A stack of two layers of electrons

Fermions with the Coulomb interaction fill parallel planes, each with density 1/(πr_s²) and a neutralizing background in that plane, with no tunnelling. In Hartree units, we bound the ground-state energy per particle, ε, for d = 10, 20 and 40.

Layer | Height z | Charge | r_s | Flavours | Principal masses
1 | 0 | −1 | 20 | 6 | 0.5
2 | d | −1 | 20 | 2 | 0.5, 1

Bounds on ε are rounded outwards (lower ones down, upper ones up). Gaps and the trial's gain come from the printed numbers.

A layer with ν flavours has kinetic energy at least t = 1/(ν m r_s²), and its Fermi sea has the exchange energy −8/(3π√ν r_s), with m the masses' geometric mean and exchange reduced by the ellipse. From above, each layer is independently a sea, a polarized sea or a crystal (a polarized determinant of Gaussians on a triangular lattice). Let x be its share of the particles.

Layer | Share x | t | Exchange | Best state | Kinetic | Potential
1 | 1/2 | 0.000833 | −0.0173 | crystal | 0.00866 | −0.04871
2 | 1/2 | 0.001768 | −0.0298 | crystal | 0.00649 | −0.04871
So Σxt = 0.001301 and ε ≤ −0.0411.

From below (Onsager, Lieb–Narnhofer), smear each charge of layer i, and its background, over a ball of radius Rᵢ, and let zᵢⱼ be the layers' distances. By Newton's theorem that can only lower repulsion. The smeared energy is positive, once the self-energies 3x/(5R) are added. A sheet's potential is −2πn|z|, so unsmearing the backgrounds costs xᵢ⟨|zᵢⱼ + h − h′| − zᵢⱼ⟩/r_s,j² for each ordered pair of layers, h and h′ being heights in their balls. Within a layer that's 18xR/(35r_s²). For hollow shells 3/5 and 18/35 become 1/2 and 2/3.

d = 10 | 1 | 2
R | 16.8 | 16.8
R/r_s | 0.84 | 0.84
self-energy | 0.017857 | 0.017857
own background | 0.010800 | 0.010800
The overlap 1–2 (16.8 + 16.8 > 10) costs 0.004986. So ε ≥ 0.001301 − 0.035714 − 0.021600 − 0.004986, which certifies −0.0610.

d = 20 | 1 | 2
R | 19.3 | 19.3
R/r_s | 0.97 | 0.97
self-energy | 0.015544 | 0.015544
own background | 0.012407 | 0.012407
The overlap 1–2 (19.3 + 19.3 > 20) costs 0.001054. So ε ≥ 0.001301 − 0.031088 − 0.024814 − 0.001054, which certifies −0.0557.

d = 40 | 1 | 2
R | 22 | 22
R/r_s | 1.1 | 1.1
self-energy | 0.013636 | 0.013636
own background | 0.014143 | 0.014143
The overlap 1–2 costs less than 0.000001. So ε ≥ 0.001301 − 0.027272 − 0.028286 − 0.000001, which certifies −0.0543.

ε ≥ | d = 10 | d = 20 | d = 40
equal shells | −0.0639 (R = 13.3) | −0.0580 (R = 15.3) | −0.0565 (R = 17.3)
unequal shells | −0.0639 | −0.0580 | −0.0565
unequal balls | −0.0610 | −0.0557 | −0.0543
best gap/0.0424, the trial's gain over Σxt | 47% | 34% | 31%